A one-dimensional complex A₂BC with contact forces

The real line holds two bosons A of mass 1 and charge −1, one particle B of mass 2 and charge −1 and one particle C of mass 1 and charge 6. H = Σpᵢ²/2mᵢ + Σgᵢⱼδ(xᵢ − xⱼ) over six pairs (ħ = 1), with the charges' products g(AA) = 1, g(AB) = 1, g(AC) = −6 and g(BC) = −6. Is A₂BC stable, and where is the bottom E of its spectrum?

Decimal bounds, including those on the margin of stability, are rounded outwards (lower ones down, upper ones up). Percentages come from the printed bounds.

A pair of reduced mass μ has the cusp exp(−κ|x|), with κ = −μg: κ(AA) = −1 × 1/2 = −1/2, κ(AB) = −1 × 2/3 = −2/3, κ(AC) = 6 × 1/2 = 3 and κ(BC) = 6 × 2/3 = 4. So AC is bound at −½ × 3 × 6 = −9 and BC is bound at −½ × 4 × 6 = −12.

Hall–Post: the internal kinetic energy is the sum of the pairs' relative ones with weights (mᵢ + mⱼ)/5, and each weight divides that pair's energy. Dropping the AA and AB repulsion leaves E ≥ −2 × 9/(2/5) − 12/(3/5) = −65.

Barta: E is at least the least Hψ/ψ of any positive ψ. The product ψ of the six cusps cancels every δ, and decays in each gap at the rate a = Σκ of the pairs spanning it. With vᵢ = −∂ᵢ ln ψ/mᵢ, the six orderings up to reflection have
ordering | a | v | Hψ/ψ = −Σ½mv² | probability
AABC | 11/6, 14/3, 10 | −11/6, −17/6, −8/3, 10 | −121/72 − 289/72 − 64/9 − 50 = −2261/36 | 110/1481
AACB | 11/6, 14/3, 8/3 | −11/6, −17/6, 2, 4/3 | −121/72 − 289/72 − 2 − 16/9 = −341/36 | 825/2962
ABAC | 11/6, 35/6, 10 | −11/6, −2, −25/6, 10 | −121/72 − 4 − 625/72 − 50 = −2317/36 | 88/1481
ABCA | 11/6, 35/6, 11/6 | −11/6, −2, 4, 11/6 | −121/72 − 4 − 8 − 121/72 = −553/36 | 480/1481
ACAB | 11/6, 35/6, 8/3 | −11/6, −4, 19/6, 4/3 | −121/72 − 8 − 361/72 − 16/9 = −593/36 | 330/1481
BAAC | 8/3, 35/6, 10 | −4/3, −19/6, −25/6, 10 | −16/9 − 361/72 − 625/72 − 50 = −2357/36 | 121/2962
The least value, in BAAC, proves E ≥ −2357/36 ≥ −65.4723. The probabilities go as 1/Πa, and averaging gives E ≤ −398999/17772 ≤ −22.4509.

The v need not be a gradient. Squaring ∂ᵢ + mᵢvᵢ proves E ≥ −max Σ½mv² whenever the separation speeds of two neighbours, before and after their exchange, add up to at least −2g: −2 for AA, −2 for AB, 12 for AC and 12 for BC. The optimum rounds to this, with v reversed and negated in mirror images.
ordering | v | Σ½mv²
AABC | −1.09, −2.09, −1.85, 6.89 | 29.93665
AACB | −3.47, −4.47, 0.47, 3.73 | 30.03425
ABAC | −0.84, −1.2, −3.44, 6.68 | 30.0208
ABCA | −2.83, −2.76, 3.24, 5.12 | 29.97805
ACAB | −5.13, −2.98, 4.08, 2.01 | 29.96195
BAAC | −0.59, −2.23, −3.23, 6.62 | 29.9632
In ABCA, for instance, AB has 0.07 − 2.07 = −2 with BACA, BC has 6 + 6 = 12 with ACBA and CA has 1.88 + 10.12 = 12 with ABAC. Hence E ≥ −30.03425.

For an upper bound, let the rate in a gap depend freely on the two groups that it separates: a = 3.2 for A–ABC, 4.6 for B–A₂C, 8.3 for C–A₂B, 5.9 for A₂–BC and 6.8 for AB–AC.
ordering | probability | v | Σ½mv² | contacts Σga
AABC | 0.1236 | −3.2, −2.7, −1.2, 8.3 | 44.65 | 3.2 + 5.9 − 49.8 = −40.7
AACB | 0.2230 | −3.2, −2.7, 1.3, 2.3 | 14.90 | 3.2 − 35.4 − 27.6 = −59.8
ABAC | 0.1072 | −3.2, −1.8, −1.5, 8.3 | 43.93 | 3.2 + 6.8 − 49.8 = −39.8
ABCA | 0.2781 | −3.2, −1.8, 3.6, 3.2 | 19.96 | 3.2 − 40.8 − 19.2 = −56.8
ACAB | 0.1935 | −3.2, −3.6, 2.2, 2.3 | 19.31 | −19.2 − 40.8 + 4.6 = −55.4
BAAC | 0.0746 | −2.3, −2.2, −1.5, 8.3 | 43.28 | 4.6 + 6.8 − 49.8 = −38.4
The unrounded entries give E ≤ −25.9459, and sums of 3, 8 and 24 such functions, with identical particles told apart and then symmetrized, give −26.3460, −26.8460 and −27.0558 (1.4 s).

Against E ≤ −27.0558, relative gaps are 140% for Hall–Post, 142% for Barta and 11% for the unrounded v, whose bound is −29.9829 (20 ms). Dropping the AA repulsion lowers that to −31.316. Dropping the AB repulsion lowers that to −33.186. Uncertified, the optimum's multipliers (and the trial state) give probability 0.222 (0.268) to ABCA, 0.159 (0.203) to AACB and 0.156 (0.179) to ACAB, the trial state's three likeliest orderings, while ⟨δ⟩ is 1.15 (1.51) for AA, 1.32 (1.81) for AB, 3.20 (2.92) for AC and 4.23 (4.02) for BC.

The same bound on the fragments gives thresholds of at least −21.4491 for A + ABC, at least −17.8769 for B + A₂C, −12 for A₂ + BC, −9 for AB + AC and 0 for C + A₂B. So A₂BC is stable, by at least 5.6067, or about 21% of |E|.